Randomly cut springs in a harmonic fluorite lattice AB₂: the zero-point energy

Atoms of mass 1 (A) and 3 (B) on an infinite fluorite lattice AB₂ move in three dimensions. A spring along the unit vector d costs ½K(d·(x_i − x_j))², with K = 4 to first neighbours (8/3 springs per atom) and K = 1 to second neighbours (B–B only, 2 springs per atom). Independently, with probability 1/3, each spring is removed.
Bound the quantum ground-state energy per atom, e, with ħ = 1.

Bounds and ranges, including those in percent, are rounded outwards (lower ends down, upper ends up). Gaps and other percentages come from the printed bounds.

Let ξ = 1 or 0 be the factor on a spring's stiffness, so that ξ_k = ⟨ξᵏ⟩ = 2/3 for every k ≥ 1. With D the force-constant matrix in mass-weighted coordinates, e = ½ tr √D per atom. This is 2.9974 to 2.9993 if every ξ = 1, and 0 if every ξ = 0. It is jointly concave in the ξ's and, as a trace norm, jointly convex in their square roots. By Jensen's inequality, the uniform crystal with ξ = 2/3 gives e ≤ 2.449, and that with ξ = 4/9 = ⟨√ξ⟩² gives e ≥ 1.998. The latter is also the energy of two pure domains, up to rounding.

At most μ₀ = 3 modes per atom can have ω > 0. The moments μ_k = tr Dᵏ per atom are sums over closed walks on the springs. Staying on one has the weight K(1/m_i + 1/m_j), and stepping to another at the same atom ±K/m times the cosine of their angle. Using one spring j times brings a factor ξ_j:
μ₁ = (140/9)ξ₁ = 280/27
μ₂ = (2072/27)ξ₂ + (6308/81)ξ₁² = 62528/729
μ₃ = (32816/81)ξ₃ + (97736/81)ξ₁ξ₂ + (144704/729)ξ₁³ ≈ 865.1787
μ₄ = (524384/243)ξ₄ + (6229568/729)ξ₁ξ₃ + (32173412/6561)ξ₂² + (45408392/6561)ξ₁²ξ₂ − (4116992/6561)ξ₁⁴ ≈ 9342.720

Now 2e sums ω over the modes, and μ_k sums ω²ᵏ. By Hölder's inequality, e ≤ ½√(μ₀μ₁) ≤ 2.789 and e ≥ ½√(μ₁³/μ₂) ≥ 1.802. Polynomials that are nonnegative for ω ≥ 0 and have no odd power beyond ω, summed over the modes, do better:
(ω − 1)²(ω − 3)²(ω² + 8ω + 19) = ω⁶ − 23ω⁴ + 235ω² − 384ω + 171 ≥ 0, so 768e ≤ 171μ₀ + 235μ₁ − 23μ₂ + μ₃, or e ≤ 2.400.
ω(ω − 2)²(ω − 3.5)²(596ω³ + 6556ω² + 25589ω + 37268) = 596ω⁸ − 20154ω⁶ + 246757.25ω⁴ − 1615775ω² + 1826132ω ≥ 0, so 3652264e ≥ 1615775μ₁ − 246757.25μ₂ + 20154μ₃ − 596μ₄, or e ≥ 2.042.

Such polynomials with n double roots need the moments up to μ_2n, and the best roots are Gauss nodes. The moments are exact, from an expansion in the fluctuations of ξ with the listed number of terms.
n | μ_2n/μ_(2n−1) | terms | e ≥ | e ≤ | gap/upper bound | seconds from n − 1 to n
2 | 10.8 | 8151 | 2.063 | 2.386 | 14% | 0.02
3 | 11.4 | 131481 | 2.165 | 2.326 | 6.9% | 0.3
4 | 11.7 | 2110245 | 2.193 | 2.297 | 4.5% | 9
In all, 2.193 ≤ e ≤ 2.297.

The random mixture lies 9.6% to 15.0% above two pure domains. At other probabilities, with n = 3:
probability | μ₁ | μ₂ | e ≥ | e ≤ | excess over domains
0.1 | 14 | 9911/75 | 2.735 | 2.823 | 1.3% to 4.7%
0.25 | 35/3 | 3649/36 | 2.380 | 2.513 | 5.8% to 11.8%
0.5 | 70/9 | 4685/81 | 1.697 | 1.809 | 13.1% to 20.8%
0.75 | 35/9 | 7793/324 | 0.902 | 0.941 | 20.2% to 25.6%
0.9 | 14/9 | 8.4528 | 0.3753 | 0.3845 | 25.1% to 28.3%